Four strictly correlated electrons in a row of two model atoms

On a continuous line, the density ρ is a sum of normalized peaks, with weights 1 for exp(−|x|) and 3 for exp(−2|x − 3|). Pairs at distance d repel with w = 1/d. V is the least mean repulsion of any plan, a joint distribution of the four positions with density ρ.

Bounds on the repulsion are rounded outwards (lower ones down, upper ones up), but the terms of a sum to the nearest. Gaps come from the printed numbers.

Let N(x) be the mean number to the left of x. For falling, convex w, Seidl's plan is optimal (Colombo, De Pascale and Di Marino): draw t uniformly from (0, 1), and put the electrons where N(x) = t, t + 1, t + 2 and t + 3. It keeps the count in every interval as steady as whole numbers allow. Here the electrons' territories meet at x = 1.63, 2.81 and 3.21.

To bound its energy, cut t into K equal slices. Since w is convex, a pair's mean repulsion in a slice is at least w at its mean distance (Jensen), and at most the chord of w there, drawn across all distances that the positions' ranges allow (w at the least, if they are unbounded). For K = 5, with the chords from unrounded positions:
t | ranges of the positions | mean positions | repulsion ≥ | ≤
0 to 0.2 | −∞ to −0.92, 1.63 to 2.12, 2.81 to 2.90, 3.21 to 3.33 | −1.92, 1.91, 2.86, 3.27 | 0.2611 + 0.2092 + 0.1927 + 1.0526 + 0.7353 + 2.4390 ≥ 4.88 | 5.42
0.2 to 0.4 | −0.92 to −0.23, 2.12 to 2.39, 2.90 to 2.97, 3.33 to 3.47 | −0.534, 2.269, 2.938, 3.395 | 0.357 + 0.288 + 0.255 + 1.495 + 0.888 + 2.188 ≥ 5.47 | 5.76
0.4 to 0.6 | −0.23 to 0.21, 2.39 to 2.57, 2.97 to 3.04, 3.47 to 3.68 | −0.01, 2.49, 3.01, 3.57 | 0.400 + 0.331 + 0.279 + 1.923 + 0.926 + 1.786 ≥ 5.64 | 5.92
0.6 to 0.8 | 0.21 to 0.82, 2.57 to 2.71, 3.04 to 3.12, 3.68 to 4.03 | 0.49, 2.64, 3.08, 3.83 | 0.465 + 0.386 + 0.299 + 2.273 + 0.840 + 1.333 ≥ 5.59 | 5.92
0.8 to 1 | 0.82 to 1.63, 2.71 to 2.81, 3.12 to 3.21, 4.03 to ∞ | 1.2370, 2.7609, 3.1655, 4.5524 | 0.656 + 0.519 + 0.302 + 2.472 + 0.558 + 0.721 ≥ 5.22 | 6.36

Averaging over the slices, with the last upper bound standing for V in gap/V:
K | V ≥ | V ≤ | gap/V | time
1 | 4.80 | no bound | – | <0.01 s
2 | 5.20 | 8.52 | 61% | <0.01 s
5 | 5.360 | 5.876 | 9.5% | 0.02 s
20 | 5.407 | 5.451 | 0.81% | 0.06 s
100 | 5.4122 | 5.4157 | 0.065% | 0.3 s
500 | 5.41262 | 5.41301 | 0.0072% | 2 s

The dual certificate is the Kantorovich potential u, whose slope at x is the leftward force from the other electrons when one is at x. With u(−∞) = 0, uncertified and from unrounded positions:
x | ρ | N(x) | the others | u′ | u
−3 | 0.025 | 0.025 | 1.7, 2.8, 3.2 | 0.10 | 0.55
−2 | 0.068 | 0.068 | 1.8, 2.8, 3.2 | 0.15 | 0.67
−1 | 0.18 | 0.184 | 2.1, 2.9, 3.3 | 0.22 | 0.85
0 | 0.51 | 0.504 | 2.5, 3.0, 3.6 | 0.35 | 1.13
1 | 0.24 | 0.844 | 2.7, 3.1, 4.2 | 0.65 | 1.60
2 | 0.47 | 1.135 | −1.3, 2.9, 3.3 | 1.83 | 2.68
3 | 3.0 | 2.475 | −0.1, 2.5, 3.5 | −0.20 | 6.51
4 | 0.42 | 3.788 | 0.8, 2.7, 3.1 | −1.97 | 2.40
5 | 0.058 | 3.969 | 1.5, 2.8, 3.2 | −0.60 | 1.31

Moving the peaks, with their shapes fixed (K = 200):
centres | V ≥ | V ≤
0, 1.5 | 6.5043 | 6.5059
0, 2.25 | 5.8423 | 5.8438
0, 4.5 | 4.9508 | 4.9520
0, 6 | 4.7345 | 4.7356